15 + 2 + 1 unequal charges on the sphere S² with the Coulomb repulsion 1/r

18 classical particles lie on the unit sphere in ℝ³: 15 of kind A with charge q = 1, 2 of kind B with charge q = 3 and 1 of kind C with charge q = 10. A pair at chord distance r has the energy qq′ times 1/r. Enclose the lowest total energy E₀.

Bounds are rounded outwards (lower ones down, upper ones up). Unless stated otherwise, gaps come from the printed bounds, and shares of the gap are rounded so that they add up.

With t = x·y = 1 − r²/2, two unit charges have f(t) = 1/(2 − 2t)^(1/2). The zonal polynomials of S² are P₁ = t, P₂ = (3t² − 1)/2, P₃ = (5t³ − 3t)/2, P₄ = (35t⁴ − 30t² + 3)/8, … By the addition theorem, Σ_ij z_i z_j P_k(t_ij) ≥ 0 for any weights z.

First take z = q. Then any h = Σ c_k P_k ≤ f with c₁, c₂, … ≥ 0 gives E₀ ≥ [961c₀ − 133h(1)]/2, as Σq = 31 and Σq² = 133. That is the Delsarte–Yudin problem for M = 961/133 ≈ 7.226 equal particles. If their low multipoles vanished, a particle's partners would have Σ t^j = M⟨t^j⟩ − 1, with the uniform average ⟨t^j⟩, that is −1, 1.4085, −1, 0.4451, … The best h of degree m touches f at the nodes t of their Gauss or Radau rule, with weights w, and proves 66.5 Σ w f. The table uses the unrounded t and w.
m | t (w) | f(t) | lower bound
1 | −0.161 (6.23) | 0.6564 | 271.7
2 | −1 (1.38), 0.078 (4.85) | 0.5000, 0.7365 | 283.2
3 | −0.782 (2.13), 0.162 (4.1) | 0.5297, 0.7724 | 285.4

A single h touches f at the same t for all pairs, whatever their charges. Instead give pairs of the kinds a and b their own h_ab = c_ab + Σ G_k[a, b] P_k ≤ f. If the matrices G_k are positive semidefinite, each multipole term T_k = ½ Σ_ij q_i q_j G_k[a_i, a_j] P_k(t_ij) is nonnegative, and E is a constant plus Σ_pairs qq′(f − h_ab) + Σ T_k. A certificate of degree 3, checked in interval arithmetic, is
h_AA = 0.82524 + 0.5655 P₁ + 0.3252 P₂ + 0.1665 P₃
h_AB = 0.81923 + 0.5128 P₁ + 0.2568 P₂ + 0.1032 P₃
h_AC = 0.76259 + 0.3608 P₁ + 0.1125 P₂ + 0.0143 P₃
h_BB = 0.80406 + 0.4652 P₁ + 0.2029 P₂ + 0.0641 P₃
h_BC = 0.74734 + 0.3273 P₁ + 0.0888 P₂ + 0.0089 P₃
The lone C has no pair of its own, and G_k[C, C] = 0.2303, 0.039, 0.0013. The G_k pass an exact positivity test, with determinants 2.3×10⁻⁹, 2.5×10⁻⁹, 1.4×10⁻⁹. The constant is qq′c_ab for each pair, less ½q² Σ_k G_k[a, a] for each particle:
E₀ ≥ 105 × 0.82524 + 90 × 0.81923 + 150 × 0.76259 + 9 × 0.80406 + 60 × 0.74734 − 7.5 × 1.0572 − 9 × 0.7322 − 50 × 0.2706 = 298.79754.

Semidefinite programs give the best certificates. The middle columns are the dual optimum's nearest shell with at least 0.05 partners, as t (partners), and are uncertified.
degree | A around A | A around B | A around C | B around B | B around C | lower bound | seconds
1 | 0.059 (14) | −0.009 (15) | −0.283 (15) | −0.081 (1) | −0.375 (2) | 275.8 | 0.09
2 | 0.382 (11.32) | 0.282 (10.82) | −0.138 (11.58) | 0.167 (1) | −0.306 (2) | 291.0 | 0.1
3 | 0.581 (7.76) | 0.444 (8.15) | −0.098 (12.36) | 0.275 (1) | −0.273 (1.47) | 298.83 | 0.1
5 | 0.722 (4.37) | 0.522 (7.23) | 0.119 (9.61) | 0.287 (1) | −0.694 (2) | 303.883 | 0.2
7 | 0.743 (3.62) | 0.568 (6.35) | 0.166 (8.48) | 0.326 (0.74) | −0.672 (1.42) | 304.630 | 0.3
12 | 0.742 (3.53) | 0.579 (6.52) | 0.176 (8.18) | 0.363 (0.21) | −0.629 (1.5) | 304.692 | 0.5
20 | 0.742 (3.5) | 0.58 (6.64) | 0.175 (8.19) | 0.359 (0.12) | −0.628 (1.59) | 304.693 | 1.1

The best of 800 numerical descents (point group Cs) has its nearest pairs in these ranges (up to four in a row).
pairs | t (partners) | energy of all such pairs
A around A | 0.79 to 0.68 (3.2), 0.55 (0.27), 0.36 to 0.32 (0.53), 0.24 to 0.08 (3.2) | 87.472
A around B | 0.61 to 0.57 (6), 0.44 (1), 0.13 (1), 0.05 to 0.03 (2) | 76.031
A around C | 0.21 to 0.09 (9), −0.47 to −0.49 (4), −0.92 to −0.93 (2) | 102.376
B around B | −0.17 (1) | 5.882
B around C | −0.64 (2) | 33.094
So 304.693 ≤ E₀ ≤ 304.855. Relative to the correlation energy (the 109.1 saved over random positions), the gap is 18% with a single h of degree 3, and with matrices 27% at degree 1, 13% at 2, 5.5% at 3, 0.89% at 5, 0.21% at 7, 0.15% at 12 and 0.15% at 20.

From unrounded values, the last gap comes from f − h on AA pairs (24%), T₆ (18%), T₄ (11%), f − h on AB pairs (11%) and other terms, each no larger (36% in all). In the degree-20 certificate, the top eigenvectors of G₁, G₂, …, times the charges, weight a C 5.81, 2.68, 0.15, −1.22, −1.23, −0.13, 1.48 times as much as an A, against the charge ratio 10.